Spectral gap of a quantum graph with 14 vertices and 19 wires

The wires are AB, AG, AJ, BD, BE, CI, DG, FI, FK, GJ, HI, HN, IK of length 1; AC, CL, DJ, EF, EM, FH of length 3. The Hamiltonian is −d²/dx², with ψ continuous and outgoing slopes that add up to zero at each vertex, so λ₁ = 0. Bound the gap λ₂. How far does it rise when two vertices are merged?

Bounds are rounded outwards (lower ones down, upper ones up). Percentages and ratios come from the printed bounds.

Cutting CL, EM or HN disconnects the graph, so rearrangement compares it only with an interval of the same length 31 (Nicaise): λ₂ ≥ π²/961 ≥ 0.0102.

From above, take ψ linear on each wire, with A = −7, B = −7, C = 6, D = −9, E = −5, F = 7, G = −9, H = 10, I = 8, J = −9, K = 8, L = 9, M = −7, N = 10.

wire | ℓ | ∫ψ′² | ∫ψ | ∫ψ²
AB | 1 | 0 | −7 | 49
AC | 3 | 169/3 | −3/2 | 43
AG | 1 | 4 | −8 | 193/3
AJ | 1 | 4 | −8 | 193/3
BD | 1 | 4 | −8 | 193/3
BE | 1 | 4 | −6 | 109/3
CI | 1 | 4 | 7 | 148/3
CL | 3 | 3 | 45/2 | 171
DG | 1 | 0 | −9 | 81
DJ | 3 | 0 | −27 | 243
EF | 3 | 48 | 3 | 39
EM | 3 | 4/3 | −18 | 109
FH | 3 | 3 | 51/2 | 219
FI | 1 | 1 | 15/2 | 169/3
FK | 1 | 1 | 15/2 | 169/3
GJ | 1 | 0 | −9 | 81
HI | 1 | 4 | 9 | 244/3
HN | 1 | 0 | 10 | 100
IK | 1 | 0 | 8 | 64
all | 31 | 413/3 | −3/2 | 5015/3

With its mean removed, λ₂ ≤ (413/3)/(5015/3 − (−3/2)²/31) = 51212/621833 ≤ 0.08236.

On all such functions, ∫ψ′² − 0.081∫ψ² has the diagonal (3.171, 2.919, 1.478, 2.198, 1.478, 2.451, 2.919, 2.198, 3.892, 2.198, 1.946, 0.2523, 0.2523, 0.973) and the off-diagonals −1.0135 for ℓ = 1 and −0.3738 for ℓ = 3. Of its pivots 3.17, 2.60, 1.43, 1.80, 0.993, 2.31, 1.66, 2.14, 2.03, −0.436, 0.676, 0.158, 0.204, 0.0054, one is negative, so these functions' gap exceeds 0.081. The rest of a general ψ vanishes at the vertices, adds its energy without a cross term, and costs at least π²/9. By Cauchy–Schwarz, 1/λ₂ ≤ 1/0.081 + 9/π², so λ₂ ≥ 0.07542. Dividing the wires into equal elements, the same two arguments give:

length | nodes | lower | upper | width/upper | time
1 | 26 | 0.07867 | 0.07932 | 0.82% | 2 ms
1/2 | 57 | 0.07876 | 0.07893 | 0.22% | 3 ms
1/4 | 119 | 0.078786 | 0.078826 | 0.051% | 10 ms
1/8 | 243 | 0.0787915 | 0.0788015 | 0.013% | 40 ms

On a wire of length ℓ, a solution of energy k² is fixed by its end values, which allows an exact count. The number of levels below k² is Σ⌊kℓ/π⌋ plus the number of negative Gaussian pivots of the vertex matrix with diagonal Σ cot kℓ and off-diagonals −1/sin kℓ.

Here every kℓ is below π, so only the pivots count.

k | pivots, A to N | count
0.2807 | 11.3, 9.25, 5.07, 6.42, 3.53, 8.21, 5.91, 7.61, 7.24, −1.57, 2.41, 0.553, 0.709, 5.3×10⁻⁵ | 1
0.28071 | 11.3, 9.25, 5.07, 6.42, 3.53, 8.21, 5.91, 7.61, 7.24, −1.57, 2.41, 0.553, 0.709, −0.00030 | 2

The count alone gives 0.0787924 ≤ λ₂ ≤ 0.0787982, and its lower bound is 7.7 times the first one.

Merging is one constraint, so the new gap lies between λ₂ and λ₃. The same count gives λ₃ ≤ 0.1553, and is repeated for seven of the 91 pairs, starting where the trial ψ differs most.

merged | trial ψ at its vertices | new λ₂ ≥ | new λ₂ ≤ | change of midpoint
D with H | −9, 10 | 0.14063 | 0.14064 | +78%
D with I | −9, 8 | 0.14544 | 0.14545 | +85%
L with M | 9, −7 | 0.091156 | 0.091157 | +16%
B with F | −7, 7 | 0.14375 | 0.14376 | +82%
E with G | −5, −9 | 0.081656 | 0.081657 | +3.6%
C with I | 6, 8 | 0.080748 | 0.080749 | +2.5%
F with K | 7, 8 | 0.079179 | 0.079180 | +0.49%

Among these, the largest rise is 85%, for D with I.